Two-sided bounds on the three lowest triplet M = 0⁺ levels of charges −1, −1, +3 with masses 1, 1, ∞ in a plane

Particles 1, 2 and 3 have charges −1, −1, +3 and masses 1, 1, ∞, and move in a continuous plane, with 1/r potentials. The first two are identical, with spin ½. With ħ = 1,
H = p₁²/2 + p₂²/2 − 3/r₁ − 3/r₂ + 1/r₁₂,
where r₁ and r₂ are measured from particle 3.
The triplet M = 0⁺ sector has angular momentum 0, even parity under reflection and antisymmetry in the positions of 1 and 2. Its continuum starts at E∞ = −18, the 1s energy of the pair (1, 3). Enclose its lowest levels E₁ ≤ E₂ ≤ E₃, relative to the binding energies Bₖ = E∞ − Eₖ.

Bounds and the final ranges are rounded outwards (lower ends down, upper ends up). Gaps, shortfalls and percentages come from the printed numbers, unless stated otherwise.

Dropping the repulsion. Removing the positive term 1/r₁₂ lowers every level and leaves the hydrogenic energies −4.5/(n₁ − ½)² − 4.5/(n₂ − ½)², of which those with both particles above 1s lie in the continuum. So E₁ ≥ −20.0000 (1s2s), E₂ ≥ −18.7200 (1s3s), E₃ ≥ −18.3674 (1s4s) and E₄ ≥ −18.2223 (1s5s). These products are antisymmetrized. The radial functions begin 1s ∝ exp(−6r), 2s ∝ (1 − 4r) exp(−2r), 3s ∝ (1 − 4.8r + 2.88r²) exp(−1.2r), 4s ∝ (1 − (36/7)r + 4.41r² − 0.840r³) exp(−(6/7)r) and 5s ∝ (1 − (16/3)r + (16/3)r² − 1.58r³ + 0.132r⁴) exp(−(2/3)r).

Bazley's projection. Part of the repulsion can be put back: summed over the lowest j of these states, Cauchy–Schwarz gives 1/r₁₂ ≥ Σ |m⟩(D⁻¹)ₘₙ⟨n| with Dₘₙ = ⟨m|r₁₂|n⟩. For 1s2s, 1s3s, 1s4s and 1s5s,
D ≈ [1.18, −0.369, −0.159, −0.0964; −0.369, 3.17, −0.913, −0.381; −0.159, −0.913, 6.17, −1.67; −0.0964, −0.381, −1.67, 10.2],
D⁻¹ ≈ [0.893, 0.120, 0.0463, 0.0205; 0.120, 0.350, 0.0614, 0.0243; 0.0463, 0.0614, 0.181, 0.0324; 0.0205, 0.0243, 0.0324, 0.104],
whose diagonal keeps 85%, 84%, 81% and 75% of their mean repulsions 1.05, 0.419, 0.223 and 0.138. Adding such a matrix, unrounded, to the j energies and diagonalizing gives the bounds below, for some of the j tried. States left out keep their energies, and are named in brackets where they set a bound.
j | up to | E₁ ≥ | E₂ ≥ | E₃ ≥ | E₄ ≥
1 | 1s2s | −19.1542 | −18.7200 (1s3s) | −18.3674 (1s4s) | −18.2223 (1s5s)
2 | 1s3s | −19.1363 | −18.3789 | −18.3674 (1s4s) | −18.2223 (1s5s)
3 | 1s4s | −19.1315 | −18.3777 | −18.2223 (1s5s) | −18.1761
4 | 1s5s | −19.1295 | −18.3764 | −18.1845 | −18.1488 (1s6s)
5 | 1s6s | −19.1284 | −18.3757 | −18.1843 | −18.1087
9 | 1s10s | −19.1269 | −18.3748 | −18.1839 | −18.1086

Temple and Lehmann. Take the bound on E₄ as ρ = −18.1086. No level lies between E₃ and ρ, so (H − E₃)(H + 18.1086) ≥ 0. Any ψ with ⟨H⟩ < −18.1086 and variance σ² then gives E₃ ≥ ⟨H⟩ − σ²/(−18.1086 − ⟨H⟩). Temple's bound uses the third Rayleigh–Ritz function, and Lehmann's the function that maximizes the right-hand side, among
ψ = P(Ω) exp(−6r₁ − 0.97r₂) + P(Ω − 2) exp(−6.9r₁ − 6.9r₂) − (1 ↔ 2),
where each P(n) is a polynomial of degree n in r₁, r₂, r₁₂ (absent for n < 0). In a plane 1/r isn't square-integrable, so ‖Hψ‖ is finite only if the poles cancel. P is therefore restricted so that each term has the logarithmic slopes −6 in r₁, −6 in r₂ and 1 in r₁₂ at every contact where it doesn't vanish. The last is only a convenience, skipped for equal exponents, since the exchange term puts a node at r₁₂ = 0. The first that qualifies is, to three digits,
(1 − 5.03r₂ + r₁₂ − 5.03r₂r₁₂) exp(−6r₁ − 0.97r₂) − (1 ↔ 2).
For φ = exp(−6r₁ − 0.97r₂), with θᵢ the angle at particle i,
Hφ/φ ≈ −18.470 − 2.515/r₂ + 1/r₁₂,
[H, r₁₂]φ/φ ≈ −1/r₁₂ + 6 cos θ₁ + 0.97 cos θ₂,
so a factor 1 + r₁₂ cancels φ's pole at r₁₂ = 0. In ψ the exchange term adds a node there, which changes that factor to 1 + (1/3)r₁₂. The table gives the Ritz upper bound, that function's variance, the two lower bounds, and the gap from Lehmann to Ritz.
Ω | terms | Ritz | σ² | Temple | Lehmann | gap/B₃ | seconds
3 | 9 | −17.96 | 1.75 | – | – | – | 0.1
4 | 21 | −18.14 | 0.0856 | −20.9 | −18.38 | 1.4 | 0.2
5 | 42 | −18.168 | 0.0355 | −18.77 | −18.214 | 0.26 | 0.5
6 | 72 | −18.1740 | 0.00667 | −18.28 | −18.1773 | 0.019 | 1
7 | 113 | −18.17514 | 0.00138 | −18.196 | −18.17555 | 0.0023 | 2
8 | 166 | −18.175305 | 2.09e-4 | −18.1785 | −18.175353 | 2.7e-4 | 3
9 | 233 | −18.1753256 | 2.73e-5 | −18.17574 | −18.1753319 | 3.6e-5 | 6
Up to Ω = 3 the Ritz value exceeds −18.1086, so no lower bound is given. Interval arithmetic certifies −18.1753319 ≤ E₃ ≤ −18.1753256, and the upper bound gives the scale B₃ ≈ 0.1753.

Lehmann's bound on E₃ at Ω = 7, with other proved values of ρ, each rounded down, and its shortfall from the upper bound −18.1753256:
level that ρ bounds, and how | ρ | E₃ ≥ | shortfall/B₃
E₄, Bazley, j = 4 | −18.1488 | −18.17676 | 0.0082
E₄, as above | −18.1086 | −18.17555 | 0.0013
Taking E∞ for ρ, as if no level lay between, would return −18.103, which exceeds the upper bound and is false.

Level 2. The lower bound on E₃, rounded down, now serves as ρ = −18.176, with
ψ = P(Ω) exp(−6r₁ − 1.4r₂) + P(Ω − 2) exp(−6.9r₁ − 6.9r₂) − (1 ↔ 2). Its first term has Hφ/φ ≈ −18.98 − 2.3/r₂ + 1/r₁₂.
Ω | terms | Ritz | σ² | Temple | Lehmann | gap/B₂ | seconds
2 | 2 | −15.21 | 109 | – | – | – | 0.04
3 | 9 | −18.314 | 0.136 | −19.30 | −18.82 | 1.4 | 0.07
4 | 21 | −18.347 | 0.0568 | −18.68 | −18.391 | 0.12 | 0.1
5 | 42 | −18.3529 | 0.00890 | −18.404 | −18.3550 | 0.0059 | 0.2
6 | 72 | −18.35373 | 0.00126 | −18.3609 | −18.35395 | 6.2e-4 | 0.5
7 | 113 | −18.353824 | 1.27e-4 | −18.35454 | −18.353839 | 4.2e-5 | 1
8 | 166 | −18.3538321 | 1.21e-5 | −18.353901 | −18.3538338 | 4.8e-6 | 2
9 | 233 | −18.35383279 | 1.06e-6 | −18.3538388 | −18.35383302 | 6.5e-7 | 4
Up to Ω = 2 the Ritz value exceeds −18.176, so no lower bound is given. So −18.35383302 ≤ E₂ ≤ −18.35383279, and the upper bound gives the scale B₂ ≈ 0.3538.

Uncertified moments of three trial functions for E₂:
function | Ritz, Ω = 3 | Lehmann, Ω = 3 | Ritz, Ω = 9
⟨r₁⟩ = ⟨r₂⟩ | 1.776 | 1.766 | 2.234
⟨r₁₂⟩ | 3.390 | 3.371 | 4.305
⟨1/r₁₂⟩ | 0.3961 | 0.3715 | 0.3114

Level 1. The lower bound on E₂, rounded down, now serves as ρ = −18.354, with
ψ = P(Ω) exp(−6r₁ − 2.3r₂) + P(Ω − 2) exp(−6.9r₁ − 6.9r₂) − (1 ↔ 2). Its first term has Hφ/φ ≈ −20.645 − 1.85/r₂ + 1/r₁₂.
Ω | terms | Ritz | σ² | Temple | Lehmann | gap/B₁ | seconds
2 | 2 | −18.96 | 0.845 | −20.4 | −20.2 | 1.2 | 0.04
3 | 9 | −19.050 | 0.124 | −19.23 | −19.082 | 0.030 | 0.05
4 | 21 | −19.05401 | 0.00329 | −19.0588 | −19.05458 | 5.4e-4 | 0.09
5 | 42 | −19.054156 | 3.666e-4 | −19.05468 | −19.054204 | 4.6e-5 | 0.2
6 | 72 | −19.0541655 | 2.43e-5 | −19.054201 | −19.054177 | 1.1e-5 | 0.6
7 | 113 | −19.05416599 | 1.51e-6 | −19.0541682 | −19.05416695 | 9.1e-7 | 1
8 | 166 | −19.05416601 | 3.28e-7 | −19.05416648 | −19.05416630 | 2.8e-7 | 2
At Ω = 3, by the unrounded values, Lehmann gives up about 0.014 in ⟨H⟩ to cut σ² from 0.124 to 0.0304. So −19.05416630 ≤ E₁ ≤ −19.05416601, and the upper bound gives the scale B₁ ≈ 1.054.

What mattered for E₁. With the space at Ω = 7 restricted in one way at a time, the unrounded bounds lie this far from the unrounded Ritz value at Ω = 8, in units of B₁:
restriction | terms | Ritz above | Lehmann below
full space | 113 | 1.5e-8 | 8.9e-7
without exp(−6.9r₁ − 6.9r₂) | 97 | 1.5e-7 | 2.0e-5
Lifting the cusp conditions, at the price of an infinite variance, takes the Ritz excess from 9.2e-6 to 2.3e-6 at Ω = 5 (63 terms), from 4.1e-7 to 8.8e-8 at Ω = 6 (97 terms) and from 1.5e-8 to 2.6e-9 at Ω = 7 (142 terms).

Bazley's slack. At j = 9, with an eigenvector of about 0.986 1s2s − 0.16 1s3s − 0.042 1s4s − 0.020 1s5s + …, the bound E₁ ≥ −19.1269 falls short of the best upper bound by 0.069 B₁. By the unrounded bounds, adding the single state 2p3p recovers 0.37% of the shortfall. Adding 2s3s recovers under 0.001%.

What follows. Far out, the outer particle feels −2/r, so B = 2/ν² defines an effective quantum number ν. The last 3 columns show how far each lower bound falls short of the best upper one, divided by that level's scale.
k | Bₖ | ν | no repulsion | Bazley | Lehmann
1 | 1.05416601 to 1.05416630 | 1.377 to 1.378 | 0.90 | 0.069 | 2.8e-7
2 | 0.35383279 to 0.35383302 | 2.377 to 2.378 | 1.0 | 0.059 | 6.5e-7
3 | 0.1753256 to 0.1753319 | 3.377 to 3.378 | 1.1 | 0.049 | 3.6e-5